Diffusion coefficient of a generalized exclusion process with up to 2 particles a site

Each site of an infinite chain holds 0 to 2 particles. Strings of adjacent sites change at these rates:
10 ⇌ 01: 1 both ways
11 ⇌ 02: 1 forward, 2 back
20 ⇌ 11: 2 forward, 1 back
21 ⇌ 12: 4 both ways
In equilibrium the sites are independent, and 0, 1, 2 have probabilities 18/25, 6/25, 1/25. Particles are conserved, so there is no gap: if nothing else is conserved, hydrodynamics predicts that a wave of small wave number k relaxes at the rate Dk². Bound the Green–Kubo coefficient D.

Bounds are rounded outwards (lower ones down, upper ones up). Percentages come from the printed bounds, and the one after “at least” is rounded down.

The density is 8/25, and the particle number's variance per site is χ = 186/625. By the Varadhan–Spohn formula, Dχ is the infimum of ΣPc(d + δG)². The sum is over the forward moves, of probability P, rate c and particle displacement d, and δG is the change in any weighted count G of local patterns. G = 0 gives Dχ ≤ (108/625) + (36/625) + (18/625)(2) + (6/625)(4) = 204/625, so D ≤ 34/31.

Upper bounds. Let N count a pattern, with * for any site. Scaling one count optimally removes b²/A, where b = ΣPc·d·δG and A = ΣPc·δG². For G = N(12) − N(21), the flux Pc, in units of 1/390625, splits by (d, δG) as (1, −1): 12096, (1, 0): 94992, (1, 1): 12528, (1, 2): 7884. The distinct gains from a pattern of up to 3 sites that contains no 0, alone or less its mirror image:
G | b | A | D ≤
N(12) | 324/15625 | 0.05262 | 1.070
N(112) | 0.004977 | 0.01760 | 1.093
N(122) | 0.0008294 | 0.002827 | 1.096
N(12) − N(21) | 648/15625 | 0.1438 | 1.057
N(112) − N(211) | 0.009953 | 0.03575 | 1.088
N(122) − N(221) | 0.001659 | 0.004300 | 1.095
Together, N(12) − N(21) and N(1*2) − N(2*1) have A = [[11232/78125,−1728/78125], [−1728/78125,44064/390625]] and b = (648/15625, 0). The weights −A⁻¹b = (−0.297, −75/1286) remove b·A⁻¹b, and give D ≤ 1.056.

Lower bounds. Take other reversible rates a, of either sign, on the same moves, such that forward minus backward rates in a window equal h(window less its last site) − h(window less its first). Then ΣPa·δG = 0 for every G, and Cauchy–Schwarz gives Dχ ≥ (ΣPad)²/Σ(Pa²/c).
With each rule padded to 2 sites, take a = 6 for 10→01, 7 for 11→02, 14 for 20→11, 8 for 21→12. Then h = 6[1] + 14[2], where brackets test a pattern. So Dχ ≥ (48/25)²/(7512/625), and D ≥ 1.030.
With each rule padded to 4 sites, take a = 10 for 0100→0010, 10 for 0101→0011, 8 for 0102→0012, 10 for 1100→1010, 10 for 1101→1011, 8 for 1102→1012, 8 for 2100→2010, 8 for 2101→2011, 6 for 2102→2012, 11 for 0110→0020, 14 for 0111→0021, 16 for 0112→0022, 10 for 1110→1020, 13 for 1111→1021, 15 for 1112→1022, 6 for 2110→2020, 9 for 2111→2021, 11 for 2112→2022, 22 for 0200→0110, 20 for 0201→0111, 12 for 0202→0112, 28 for 1200→1110, 26 for 1201→1111, 18 for 1202→1112, 32 for 2200→2110, 30 for 2201→2111, 22 for 2202→2112, 20 for 0210→0120, 28 for 0211→0121, 24 for 0212→0122, 28 for 1210→1120, 36 for 1211→1121, 32 for 1212→1122, 24 for 2210→2120, 32 for 2211→2121, 28 for 2212→2122. Then h = 10[*1*] − 2[*12] + 22[*2*] + 6[*21] + 10[*22] + 2[1*2] − 4[111] − 10[112] + 6[12*] + 2[121] − 8[122] + 2[2*1] + 10[2*2] − 2[21*] − 10[211] − 12[212] + 10[22*] − 8[221] − 20[222]. So Dχ ≥ (50856/15625)²/(13207344/390625), and D ≥ 1.052.

Optimizing over all patterns, or all such rates, within a window:
sites | independent choices of a | D ≥ | D ≤ | seconds
2 | 2 | 1.030 | 1.0566 | <0.01
3 | 2 | 1.030 | 1.05511 | 0.01
4 | 8 | 1.0538 | 1.05497 | 0.1
5 | 16 | 1.05409 | 1.05495 | 0.9
6 | 54 | 1.05482 | – | 0.5

So 1.05482 ≤ D ≤ 1.05495, a width of 0.012% of the upper bound. The uncorrelated estimate G = 0 is too high by at least 3.9%. With the same rates at other densities (a on 5 sites, G on 4):
density | bound from G = 0 | D ≥ | D ≤
56/1513 | 1.002 | 1.000 | 1.001
20/181 | 1.016 | 1.007 | 1.008
4/5 | 1.429 | 1.307 | 1.313
24/17 | 2.174 | 2.053 | 2.066